Three lower bounds compared for an inverse-square-plus-cubic potential in three dimensions

A particle in three dimensions has H = −∇² + V with V = r³ + 2/r² (ħ²/2m = 1). E₀ is its lowest energy. Bound E₀ by a solvable potential, by a factorization and by Temple's inequality.

Bounds are rounded outwards (lower ones down, upper ones up). Gaps, percentages and ratios of misses come from the rounded numbers as printed.

The ground state has no node, so work among radial states. Here ∇²ψ = ψ″ + 2ψ′/r, with weight r².

The isotonic potential V₀ = 49r²/25 + 2/r² has levels eₙ = (7/5)(4n + 5). Since
  V − V₀ + 28/25 = r³ − 49r²/25 + 28/25 = (r − 4/3)²(r + 17/75) + (12/25)(r − 11/9)² ≥ 0
min–max gives E₀ ≥ 7 − 28/25 = 147/25.

For real W(r), integrating ‖ψ′ + Wψ‖² by parts gives H = A†A + U, with A = d/dr + W and U = V + div W − W², where div W = W′ + 2W/r (it is enough to treat ψ that vanish near r = 0). As A†A ≥ 0, E₀ ≥ inf U, and a number lies under U if the difference can be written with no negative term. With W = br + a, U = r³ − b²r² − 2abr + 3b − a² + 2a/r + 2/r², and inf U is largest near a = −1.71 and b = 2.22. For W = 9r/4 − 7/4,
  div W = 27/4 − 7/(2r) and W² = 81r²/16 − 63r/8 + 49/16
  U = r³ − 81r²/16 + 63r/8 + 59/16 − 7/(2r) + 2/r²
  r²(U − 95/16) = r⁵ − 81r⁴/16 + 63r³/8 − 9r²/4 − 7r/2 + 2 = (r − 2)²[r(r − 4/5)² + (43/80)(r − 203/215)² + 1791/86000] ≥ 0
so E₀ ≥ 95/16 > 5.93.

Let E₁ be the next level in this sector. The isotonic potential V₀ = 9r²/4 + 2/r² has levels eₙ = (3/2)(4n + 5). Since
  V − V₀ + 7/4 = r³ − 9r²/4 + 7/4 = (r − 3/2)²(r + 3/4) + 1/16 ≥ 0
min–max gives E₁ ≥ 27/2 − 7/4 = 47/4. If E₁ ≥ ρ, then (H − E₀)(H − ρ) ≥ 0, so a state of mean energy η < ρ and variance σ² gives Temple's bounds η − σ²/(ρ − η) ≤ E₀ ≤ η.

For ψ = φ = r² e^(−3r), (H + 9)ψ = (r³ + 18/r − 4/r²)φ. Averaging over the normalized φ², ⟨rⁿ⁺¹⟩/⟨rⁿ⟩ = (n + 7)/6, so ⟨1/r⁴⟩ = 18/5, ⟨1/r³⟩ = 9/5, ⟨1/r²⟩ = 6/5, ⟨1/r⟩ = 1, ⟨r⟩ = 7/6, ⟨r²⟩ = 14/9, ⟨r³⟩ = 7/3 and ⟨r⁶⟩ = 385/27. Then
  (ψ, (H + 9)ψ) = ⟨r³ + 18/r − 4/r²⟩ = 7/3 + 18 − 24/5 = 233/15
  ‖(H + 9)ψ‖² = ⟨r⁶ + 36r² − 8r + 324/r² − 144/r³ + 16/r⁴⟩ = 385/27 + 56 − 28/3 + 1944/5 − 1296/5 + 288/5 = 33497/135
so η = −9 + 233/15 = 98/15 and σ² = 33497/135 − (233/15)² = 4618/675. Thus E₀ ≥ 98/15 − (4618/675)/(47/4 − 98/15) = 14710/2817 > 5.22.

So 5.93 ≤ E₀ ≤ 6.54, a gap of 19% of the zero-point energy (3.22). Numerically (uncertified) E₀ ≈ 6.192. On the same scale the lower bounds 5.88, 5.93 and 5.22 miss it by 9.7%, 8.1% and 30%, and the upper by 11%. Here the factorization comes 0.312/0.262 ≈ 1.2 times closer than the solvable potential.